Bazley's bounds for two electrons on a ring

Two spin-polarized electrons on a ring have H = ½(p₁² + p₂²) + V, with V = 10/r along the chord r, for unit radius. For a radius of 10 bohr the energy is E/100 hartree. E is the lowest level with total angular momentum 0.

Bounds are rounded outwards (lower ones down, upper ones up). Gaps and other percentages come from the printed numbers.

Write the state as f(r) times the free state with momenta −1 and 1. On f, H = 1 + K + V, and means ⟨…⟩ have the weight r²(4 − r²)^(1/2) on [0, 2]. Here Krᵏ = ¼k(k + 4) rᵏ − k(k + 1) rᵏ⁻², so Kr² = −6 + 3r² and Kr⁴ = −20r² + 8r⁴. ⟨Krᵏ⟩ = 0 and ⟨r⟩ = μ = (64/15)/π ≈ 1.358122 give ⟨r⁻¹⟩ = (5/8)μ, ⟨r²⟩ = 2, ⟨r³⟩ = (16/7)μ, ⟨r⁴⟩ = 5, ⟨r⁵⟩ = (128/21)μ, ⟨r⁶⟩ = 14, ⟨r⁷⟩ = (4096/231)μ, ⟨r⁸⟩ = 42 and ⟨r⁹⟩ = (163840/3003)μ.

K has eigenfunctions f₀ = 1, f₁ = 1 − (1/2)r² and f₂ = 1 − (4/3)r² + (1/3)r⁴, at 0, 3 and 8, and ⟨f₁²⟩ = ⟨1 − r² + (1/4)r⁴⟩ = 1 − 2 + 5/4 = 1/4 and ⟨f₂²⟩ = ⟨1 − (8/3)r² + (22/9)r⁴ − (8/9)r⁶ + (1/9)r⁸⟩ = 1 − 16/3 + 110/9 − 112/9 + 14/3 = 1/9. If P projects on the first n, Schwarz's inequality gives Bazley's V ≥ P(PV⁻¹P)⁻¹P. K plus this smaller operator is an n × n matrix with all other levels untouched, so its levels are lower bounds. V⁻¹ = r/10 needs
⟨f₀|r|f₀⟩ = ⟨r⟩ = μ
⟨f₀|r|f₁⟩ = ⟨r − (1/2)r³⟩ = μ − (8/7)μ = −(1/7)μ
⟨f₁|r|f₁⟩ = ⟨r − r³ + (1/4)r⁵⟩ = μ − (16/7)μ + (32/21)μ = (5/21)μ
⟨f₀|r|f₂⟩ = ⟨r − (4/3)r³ + (1/3)r⁵⟩ = μ − (64/21)μ + (128/63)μ = −(1/63)μ
⟨f₁|r|f₂⟩ = ⟨r − (11/6)r³ + r⁵ − (1/6)r⁷⟩ = μ − (88/21)μ + (128/21)μ − (2048/693)μ = −(5/99)μ
⟨f₂|r|f₂⟩ = ⟨r − (8/3)r³ + (22/9)r⁵ − (8/9)r⁷ + (1/9)r⁹⟩ = μ − (128/21)μ + (2816/189)μ − (32768/2079)μ + (163840/27027)μ = (15/143)μ.
Normalized, V⁻¹ ≈ [[0.1358, −0.03880, −0.006467], [−0.03880, 0.1293, −0.04116], [−0.006467, −0.04116, 0.1282]], which is inverted before rounding.
n = 1 gives the level 10/(μ) ≈ 7.363, but f₁ stays at 3, so only E − 1 ≥ 3.
For n = 2, inverting and adding K gives [[8.0534, 2.4160], [2.4160, 11.4561]], with lowest eigenvalue 9.75475 − √(1.70135² + 2.4160²) ≈ 6.800 < 8, so E − 1 ≥ 6.799.
For n = 3, inverting and adding K gives [[8.258, 2.907, 1.350], [2.907, 12.634, 3.239], [1.350, 3.239, 16.907]], with lowest eigenvalue 6.801 < 15, so E − 1 ≥ 6.800.

From above, ⟨1/r − (1/2)r⟩ = (5/8)μ − (1/2)μ = (1/8)μ and ⟨1/r − r + (1/4)r³⟩ = (5/8)μ − μ + (4/7)μ = (11/56)μ give the Ritz matrix [[8.488, 3.395], [3.395, 13.671]], with lowest eigenvalue 11.0795 − √(2.5915² + 3.395²) ≈ 6.808. Here are the bounds on E − 1, with gaps relative to V's shift of this level, about 6.80.
n | lower | upper | gap
1 | 3.000 | 8.489 | 81%
2 | 6.7997 | 6.8085 | 0.13%
4 | 6.80091 | 6.80107 | 0.0024%
8 | 6.800950 | 6.801002 | 0.00076%
16 | 6.800975 | 6.800987 | 0.00018%
32 | 6.8009825 | 6.8009851 | 3.8×10⁻⁵%
The last step divides the gap by 0.00018/(3.8×10⁻⁵) ≈ 4.7 ≈ 2^2.2, and 86% of the rest is the lower bound's, measured from the middle of the final enclosure. Even functions miss the cusp f′(0)/f(0) = 5. Inner projections and Rayleigh–Ritz on 6 powers of r, odd ones included (20 ms), give 6.80098473850 ≤ E − 1 ≤ 6.80098473855. Altogether 7.80098473850 ≤ E ≤ 7.80098473855.